Three-index conditions on a few orbitals: H₂CSCH₂ with its H1–C1–S–C2 dihedral at 140°, (8e, 7o)

The model geometry is planar C2v, with these bond lengths in Å: each C–S 1.63; C1–H1, C2–H4 1.08; C1–H2, C2–H3 1.09. Angles: C2–S–C1 116°, H1–C1–S 116°, H2–C1–S 124°. Dihedral: C2–S–C1–H1 180°. From there the two halves turn rigidly about C1–S, until the dihedral H1–C1–S–C2 is 140°. H is the Coulomb Hamiltonian of 8 electrons in the 7 natural orbitals of a singlet CASSCF/def2-SVP solution, with 12 inner orbitals kept full. This finite model is defined by its integrals in double precision, and its lower bounds say nothing about the continuum.

Orbitals (main atomic weights):
1: π(C–S); S 3p 69%, C1 2p 16%
2: σ(C2–H3); C2 2p 38%, H3 1s 37%
3: σ(C1–S); S 3p 43%, C1 2p 31%
4: nonbonding; C1 2p 48%, C2 2p 46%
5: π*(C–S); C2 2p 38%, C1 2p 33%
6: σ*(C1–S); S 3p 32%, C1 2p 28%, C1 2s 17%
7: σ*(C2–H3); H3 1s 52%, C2 2p 23%

The determinant Φ with occupations |2222000⟩ lies at −475.2684 hartree. E is H's lowest singlet eigenvalue, in millihartree (mEh) from there, and −E will be called the correlation energy. On which orbitals must T1 and T2′ be imposed to mend the DQG lower bound?

Energy bounds are rounded outwards (lower ones down, upper ones up). The gaps and percentages that follow come from the printed numbers.

⟨H⟩ is linear in the one- and two-electron density matrices (the moments), so its minimum under conditions that every state obeys is a lower bound, here certified in interval arithmetic. The minimizing moments are called the optimum. With annihilators a, occupations n = a†a and their total N, ⟨B†B⟩ ≥ 0 for any linear combination B of monomials aa (D), a†a† (Q) or a†a (G). For aaa (T1) or a†aa (T2), the three-electron terms cancel in ⟨B†B + BB†⟩ ≥ 0. T2′ is ⟨B†B + CC†⟩ ≥ 0, where C is of type a†aa and B adds single annihilators to it. The moments are spin-invariant, and obey the sum rules ⟨X(N − 8)⟩ = ⟨XS_z⟩ = 0 for X = 1 or a†a.

Full CI (490 singlet functions) gives a state Ψ with the leading weights |2222000⟩ 0.884, |2220200⟩ 0.086, |2022002⟩ 0.0051, |2211110⟩ 0.0046, |2202020⟩ 0.0038, |1212110⟩ 0.0032 and occupations 1.988, 1.981, 1.978, 1.816, 0.195, 0.023, 0.019. Ψ proves E ≤ −89.1692 and is numerically exact, so a lower bound's gap to that is its own slack. DQG gives E ≥ −94.69 in 0.3 s, a gap of 5.5208 mEh, or 6.2% of the correlation energy.

Restricted to k orbitals, T1 and T2′ are matrices with one row for each operator, or k(2k² − k + 1) spin-adapted rows. The DQG optimum, with (uncertified) occupations 1.984, 1.979, 1.976, 1.812, 0.203, 0.026, 0.021, violates them by over 10⁻⁵ on 6 of the 21 pairs, 33 of the 35 triples and 35 of the 35 quadruples of orbitals. An eigenvalue is the least value of a condition's mean square over B with coefficients of norm 1. Each line below adds the conditions on one of the most violated sets to DQG, or on all sets of a size at once, as separate matrices.
orbitals | rows | lowest eigenvalue | E ≥ | DQG gap closed
{6,7} | 14 | −0.0024 | −94.63 | 1.1%
{3,5} | 14 | −0.0020 | −94.68 | 0.2%
{1,4,6} | 48 | −0.0041 | −94.51 | 3.3%
{2,3,5} | 48 | −0.0030 | −94.64 | 0.9%
{3,6,7} | 48 | −0.0027 | −94.60 | 1.6%
{1,3,4,6} | 116 | −0.0046 | −94.44 | 4.5%
{1,4,6,7} | 116 | −0.0044 | −94.32 | 6.7%
{1,4,5,6} | 116 | −0.0044 | −94.41 | 5.1%
{1,2,4,6} | 116 | −0.0042 | −94.51 | 3.3%
all pairs | 294 | – | −94.59 | 1.8%
all triples | 1680 | – | −94.23 | 8.3%
all quadruples | 4060 | – | −93.35 | 24%

Now grow the best of those quadruples, 1 [π(C–S)], 4 [nonbonding], 6 [σ*(C1–S)] and 7 [σ*(C2–H3)], by adding each time the orbital that exposes the lowest eigenvalue. The DQG optimum violates T2′ on the set. Take B₁ = a†₄↓a₆↓a₄↑, B₂ = a†₁↓a₆↓a₁↑ and B₃ = a†₇↓a₇↑a₆↓ (braces are anticommutators).
rounded mean of | Ψ | DQG
{B₁†, B₁} = n₄↑(1−n₄↓)n₆↓ + (1−n₄↑)n₄↓(1−n₆↓) = n₄↓ − n₄↑n₄↓ + n₄↑n₆↓ − n₄↓n₆↓ | 0.0036 | 0.0021
{B₂†, B₂} = n₁↑(1−n₁↓)n₆↓ + (1−n₁↑)n₁↓(1−n₆↓) | 0.0022 | 0.0012
{B₃†, B₃} = n₆↓n₇↑(1−n₇↓) + (1−n₆↓)(1−n₇↑)n₇↓ | 0.0021 | 0.0004
{B₁†, B₂} = [n₆↓ + (1−n₆↓)]a†₁↓a†₄↑a₄↓a₁↑ = a†₁↓a†₄↑a₄↓a₁↑ | −0.0006 | −0.0016
{B₁†, B₃} = −[n₆↓ + (1−n₆↓)]a†₄↑a†₇↓a₇↑a₄↓ = −a†₄↑a†₇↓a₇↑a₄↓ | −0.0003 | −0.0009
{B₂†, B₃} = −[n₆↓ + (1−n₆↓)]a†₁↑a†₇↓a₇↑a₁↓ = −a†₁↑a†₇↓a₇↑a₁↓ | −0.0001 | −0.0003
For B = B₁ + B₂ + B₃, the last column gives ⟨B†B + BB†⟩ = 0.0021 + 0.0012 + 0.0004 − 2×0.0016 − 2×0.0009 − 2×0.0003 = −0.0019, against 0.0059 in Ψ. With 116 rows on {1,4,6,7} (0.3 s), E ≥ −94.32: 6.7% of the DQG gap is closed.

Adding orbital 2, 3 or 5 would expose an eigenvalue of −0.0012, −0.0019 or −0.0013, so 3 [σ(C1–S)] is next. The previous optimum violates T1 on the enlarged set. Take B₁ = a₇↓a₇↑a₃↑, B₂ = a₇↑a₆↓a₃↑, B₃ = a₇↑a₆↑a₃↓ and B₄ = a₇↓a₆↑a₃↑.
rounded mean of | Ψ | optimum
{B₁†, B₁} = n₃↑n₇↑n₇↓ + (1−n₃↑)(1−n₇↑)(1−n₇↓) = 1 − n₃↑ − n₇↑ − n₇↓ + n₃↑n₇↑ + n₃↑n₇↓ + n₇↑n₇↓ | 0.01595 | 0.01250
{B₂†, B₂} = n₃↑n₆↓n₇↑ + (1−n₃↑)(1−n₆↓)(1−n₇↑) | 0.00453 | 0.00542
{B₃†, B₃} = n₃↓n₆↑n₇↑ + (1−n₃↓)(1−n₆↑)(1−n₇↑) | 0.00439 | 0.00471
{B₄†, B₄} = n₃↑n₆↑n₇↓ + (1−n₃↑)(1−n₆↑)(1−n₇↓) | 0.00100 | 0.00062
{B₁†, B₂} = −[n₃↑n₇↑ − (1−n₃↑)(1−n₇↑)]a†₇↓a₆↓ = (1 − n₃↑ − n₇↑)a†₇↓a₆↓ | 0.00187 | 0.00201
{B₁†, B₃} = −[n₇↑ + (1−n₇↑)]a†₃↑a†₇↓a₆↑a₃↓ = −a†₃↑a†₇↓a₆↑a₃↓ | 0.00086 | 0.00053
{B₁†, B₄} = [n₃↑n₇↓ − (1−n₃↑)(1−n₇↓)]a†₇↑a₆↑ = −(1 − n₃↑ − n₇↓)a†₇↑a₆↑ | −0.00272 | −0.00254
{B₂†, B₃} = [n₇↑ + (1−n₇↑)]a†₃↑a†₆↓a₆↑a₃↓ = a†₃↑a†₆↓a₆↑a₃↓ | −0.00371 | −0.00423
{B₂†, B₄} = [n₃↑ + (1−n₃↑)]a†₆↓a†₇↑a₇↓a₆↑ = a†₆↓a†₇↑a₇↓a₆↑ | −0.00032 | −0.00014
{B₃†, B₄} = [n₆↑ + (1−n₆↑)]a†₃↓a†₇↑a₇↓a₃↑ = a†₃↓a†₇↑a₇↓a₃↑ | −0.00018 | 0.00057
For B = B₁ − 2B₂ − 2B₃ + 4B₄, the last column gives ⟨B†B + BB†⟩ = 0.01250 + 4×0.00542 + 4×0.00471 + 16×0.00062 − 4×0.00201 − 4×0.00053 − 8×0.00254 − 8×0.00423 + 16×0.00014 − 16×0.00057 = −0.00826, against 0.01327 in Ψ.
The previous optimum violates T2′ on the enlarged set. Take B₁ = a†₄↓a₇↑a₃↑ and B₂ = a†₄↓a₆↑a₃↑.
rounded mean of | Ψ | optimum
{B₁†, B₁} = n₃↑(1−n₄↓)n₇↑ + (1−n₃↑)n₄↓(1−n₇↑) = n₄↓ − n₃↑n₄↓ + n₃↑n₇↑ − n₄↓n₇↑ | 0.00812 | 0.00745
{B₂†, B₂} = n₃↑(1−n₄↓)n₆↑ + (1−n₃↑)n₄↓(1−n₆↑) | 0.00168 | 0.00023
{B₁†, B₂} = [n₃↑(1−n₄↓) − (1−n₃↑)n₄↓]a†₇↑a₆↑ = (n₃↑ − n₄↓)a†₇↑a₆↑ | −0.00127 | −0.00195
In the last column the cross term's size exceeds the Cauchy–Schwarz limit √(0.00745×0.00023) = 0.00131. For B = B₁ + 3B₂, ⟨B†B + BB†⟩ = 0.00745 + 9×0.00023 − 6×0.00195 = −0.00218, against 0.01562 in Ψ. With 230 rows on {1,3,4,6,7} (0.5 s), E ≥ −94.09: 11% of the DQG gap is closed.

Adding orbital 2 or 5 would expose an eigenvalue of −0.0030 or −0.0053, so 5 [π*(C–S)] is next. The previous optimum violates T1 on the enlarged set. Take B₁ = a₇↑a₅↑a₁↑ and B₂ = a₇↑a₅↑a₄↑.
rounded mean of | Ψ | optimum
{B₁†, B₁} = n₁↑n₅↑n₇↑ + (1−n₁↑)(1−n₅↑)(1−n₇↑) = 1 − n₁↑ − n₅↑ − n₇↑ + n₁↑n₅↑ + n₁↑n₇↑ + n₅↑n₇↑ | 0.00138 | 0.00238
{B₂†, B₂} = n₄↑n₅↑n₇↑ + (1−n₄↑)(1−n₅↑)(1−n₇↑) | 0.00050 | 0.00028
{B₁†, B₂} = [n₅↑n₇↑ − (1−n₅↑)(1−n₇↑)]a†₁↑a₄↑ = −(1 − n₅↑ − n₇↑)a†₁↑a₄↑ | 0.00040 | 0.00094
In the last column the cross term's size exceeds the Cauchy–Schwarz limit √(0.00238×0.00028) = 0.00082. For B = B₁ − 2B₂, ⟨B†B + BB†⟩ = 0.00238 + 4×0.00028 − 4×0.00094 = −0.00026, against 0.00178 in Ψ.
The previous optimum violates T2′ on the enlarged set. Take B₁ = a†₃↓a₅↑a₁↑, B₂ = a†₃↓a₅↑a₄↑ and B₃ = a†₅↓a₆↑a₅↑.
rounded mean of | Ψ | optimum
{B₁†, B₁} = n₁↑(1−n₃↓)n₅↑ + (1−n₁↑)n₃↓(1−n₅↑) = n₃↓ − n₁↑n₃↓ + n₁↑n₅↑ − n₃↓n₅↑ | 0.00318 | 0.00342
{B₂†, B₂} = (1−n₃↓)n₄↑n₅↑ + n₃↓(1−n₄↑)(1−n₅↑) | 0.00191 | 0.00169
{B₃†, B₃} = n₅↑(1−n₅↓)n₆↑ + (1−n₅↑)n₅↓(1−n₆↑) | 0.00379 | 0.00158
{B₁†, B₂} = [(1−n₃↓)n₅↑ − n₃↓(1−n₅↑)]a†₁↑a₄↑ = −(n₃↓ − n₅↑)a†₁↑a₄↑ | −0.00129 | −0.00156
{B₁†, B₃} = −[n₅↑ + (1−n₅↑)]a†₁↑a†₅↓a₆↑a₃↓ = −a†₁↑a†₅↓a₆↑a₃↓ | −0.00066 | −0.00095
{B₂†, B₃} = −[n₅↑ + (1−n₅↑)]a†₄↑a†₅↓a₆↑a₃↓ = −a†₄↑a†₅↓a₆↑a₃↓ | −0.00051 | −0.00137
For B = B₁ + B₂ + B₃, the last column gives ⟨B†B + BB†⟩ = 0.00342 + 0.00169 + 0.00158 − 2×0.00156 − 2×0.00095 − 2×0.00137 = −0.00107, against 0.00396 in Ψ. With 402 rows on {1,3,4,5,6,7} (1.3 s), E ≥ −93.07: 29% of the DQG gap is closed.

Orbital 2 [σ(C2–H3)] comes last. The previous optimum violates T1 on the enlarged set. Take B₁ = a₆↑a₂↓a₂↑ and B₂ = a₆↑a₃↑a₂↓.
rounded mean of | Ψ | optimum
{B₁†, B₁} = n₂↑n₂↓n₆↑ + (1−n₂↑)(1−n₂↓)(1−n₆↑) = 1 − n₂↑ − n₂↓ − n₆↑ + n₂↑n₂↓ + n₂↑n₆↑ + n₂↓n₆↑ | 0.0153 | 0.0140
{B₂†, B₂} = n₂↓n₃↑n₆↑ + (1−n₂↓)(1−n₃↑)(1−n₆↑) | 0.0027 | 0.0017
{B₁†, B₂} = −[n₂↓n₆↑ − (1−n₂↓)(1−n₆↑)]a†₂↑a₃↑ = (1 − n₂↓ − n₆↑)a†₂↑a₃↑ | −0.0051 | −0.0056
In the last column the cross term's size exceeds the Cauchy–Schwarz limit √(0.0140×0.0017) = 0.0049. For B = B₁ + 2B₂, ⟨B†B + BB†⟩ = 0.0140 + 4×0.0017 − 4×0.0056 = −0.0016, against 0.0057 in Ψ.
The previous optimum violates T2′ on the enlarged set. Take B₁ = a†₅↓a₇↑a₄↑ and B₂ = a†₇↓a₇↑a₂↑.
rounded mean of | Ψ | optimum
{B₁†, B₁} = n₄↑(1−n₅↓)n₇↑ + (1−n₄↑)n₅↓(1−n₇↑) = n₅↓ − n₄↑n₅↓ + n₄↑n₇↑ − n₅↓n₇↑ | 0.0948 | 0.0944
{B₂†, B₂} = n₂↑n₇↑(1−n₇↓) + (1−n₂↑)(1−n₇↑)n₇↓ | 0.0013 | 0.0006
{B₁†, B₂} = −[n₇↑ + (1−n₇↑)]a†₄↑a†₇↓a₅↓a₂↑ = −a†₄↑a†₇↓a₅↓a₂↑ | 0.0065 | 0.0095
In the last column the cross term's size exceeds the Cauchy–Schwarz limit √(0.0944×0.0006) = 0.0075. For B = B₁ − 8B₂, ⟨B†B + BB†⟩ = 0.0944 + 64×0.0006 − 16×0.0095 = −0.0192, against 0.0740 in Ψ. With 644 rows on {1,2,3,4,5,6,7} (4.8 s), E ≥ −89.3313: 97% of the DQG gap is closed, and 0.1621 mEh (0.18% of the correlation energy) is left.

Leaving one orbital out loses part of the full gain, from DQG to T1 and T2′ on all orbitals:
orbital | occupation in Ψ | E ≥ | share of the full gain lost
1 [π(C–S)] | 1.988 | −92.06 | 51%
2 [σ(C2–H3)] | 1.981 | −93.07 | 70%
3 [σ(C1–S)] | 1.978 | −92.73 | 63%
4 [nonbonding] | 1.816 | −92.74 | 64%
5 [π*(C–S)] | 0.195 | −92.59 | 61%
6 [σ*(C1–S)] | 0.023 | −92.21 | 54%
7 [σ*(C2–H3)] | 0.019 | −92.45 | 58%